Stark shift of 3-cyanoaniline at 10 kV/cm

Treat 3-cyanoaniline (SMILES N#Cc1cccc(N)c1) as a rigid rotor with principal axes a, b and c, ignoring nuclear spin and any torsion or inversion (whose tunnelling can average away a component of a real dipole). Its calculated dipole (B3LYP/def2-SVPD) is 5.8 D along the a axis, 0.23 D along the b axis and 0.76 D along the c axis. With no angular momentum about the field, a state is a function of the field's direction n = (x, y, z) in the frame (a, b, c). In GHz, with its rounded rotational constants, a coupling of 0.5034 per D·kV/cm and L = −i n×∇ on the unit sphere,

H = 3.36 L_x² + 1.2 L_y² + 0.885 L_z² − 29.2x − 1.2y − 3.8z.

Bound its lowest eigenvalue E, and how well 10 kV/cm orients the dipole. All claims are about this model, not about experiment.

Bounds, including derived ones and any figure marked "at least", are rounded outwards (lower ones down, upper ones up), and the field term's minimum is rounded down. Gaps and percentages come from the printed bounds.

The field term alone gives E ≥ −29.4707. To use the kinetic energy, take Barta's bound E ≥ min Hψ/ψ with ψ = exp(k·n). The linear part of this local energy is (2.085k_x − 29.2)x + (4.245k_y − 1.2)y + (4.56k_z − 3.8)z, and the rest is −3.36(n×k)_x² − 1.2(n×k)_y² − 0.885(n×k)_z². Cancelling the linear part, with k ≈ (14, 0.283, 0.833), proves E ≥ −237, worse than before. The better choice k = (3.25, 0.1, 0.33) has

Hψ/ψ ≈ −22.4238x − 0.7755y − 2.2952z − 0.1395x² + 0.5753xy + 2.574xz − 9.7137y² + 0.2218yz − 12.7086z².

Add 12.858(x² + y² + z² − 1), which is zero, and complete the squares:

12.72(x + 0.02261y + 0.1012z − 0.8815)² + 3.138(y + 0.02606z − 0.04277)² + 0.01704(z − 0.561)² − 22.7528.

Done in exact fractions, this gives E ≥ −22.753.

From above, k = (3.7, 0.12, 0.37) has |⟨n⟩| = coth 2|k| − 1/(2|k|) = 0.8656062, with |k| = 3.720390, and energy (0.8656062/3.720390)(1.0425·3.7² + 2.1225·0.12² + 2.28·0.37² − 29.2·3.7 − 1.2·0.12 − 3.8·0.37). Hence E ≤ −22.097.

For a convergent ladder, keep the spherical harmonics up to J, and within the rest replace the field term by its minimum, about −29.4707. That lowers H and leaves only shell J + 1 coupled; higher shells lie above 0.885(J + 2)(J + 3) − 29.4707. At J = 0 the coupled levels solve E = −29.2²/[3(−27.39 − E)] − 1.2²/[3(−25.23 − E)] − 3.8²/[3(−24.91 − E)], and the bound is the least of all these.

J | lower | Ritz (upper) | gap/|E| | time
0 | −36 | 0 | 163% | 4 ms
1 | −33 | −15 | 81% | 4 ms
2 | −27.4 | −20.5 | 31% | 5 ms
3 | −23.1 | −21.8 | 5.9% | 7 ms
4 | −22.167 | −22.079 | 0.40% | 6 ms
5 | −22.1169 | −22.1120 | 0.022% | 7 ms
6 | −22.11469 | −22.11449 | 0.00090% | 10 ms
7 | −22.114618 | −22.114612 | 2.7×10⁻⁵% | 10 ms
8 | −22.114617 | −22.114615 | 9.0×10⁻⁶% | 20 ms

So the exponentials miss E by 2.9% from below and 0.080% from above, and the ladder passes them at J = 4 and J = 5. Second-order perturbation theory, −(29.2²/2.085 + 1.2²/4.245 + 3.8²/4.56)/3 = −137, is too low by at least 110. Harmonic libration about the field, with quanta 7.386 and 8.424, gives half their sum less 29.4707, or −21.57, too high by at least 0.54. Taken alone, the dipole along a gives [−21.937, −21.936], the dipole along b gives [−0.11110, −0.11109] and the dipole along c gives [−0.92774, −0.92773]; their sum is too low by at least 0.86.

E is concave in the field, and its slope against the relative field is −√(29.2² + 1.2² + 3.8²)⟨cos⟩, for the angle between dipole and field. At 9.9 and 10.1 kV/cm it is at least −21.85958 and −22.36986, against at most −22.11461 midway. So (−21.85958 + 22.11461)/0.01 ≤ √(29.2² + 1.2² + 3.8²)⟨cos⟩ ≤ (−22.11461 + 22.36986)/0.01, and for 3-cyanoaniline ⟨cos⟩ lies in [0.86536, 0.86612]. The last Ritz state has ⟨n⟩ = (0.862, 0.028, 0.085), uncertified, for a dipole along (0.991, 0.041, 0.129). The next eigenvalue of this H, 2.085 above E without a field, lies in [−12.47578, −12.47576] by the last row's matrices, which is 9.63883 to 9.63886 above it.

Gaps and ratios use the printed bounds unless stated. Intermediate decimals and uncertified values are each rounded from full precision. The comparisons with E use the table's best bounds, which are tighter than the worked exponentials'.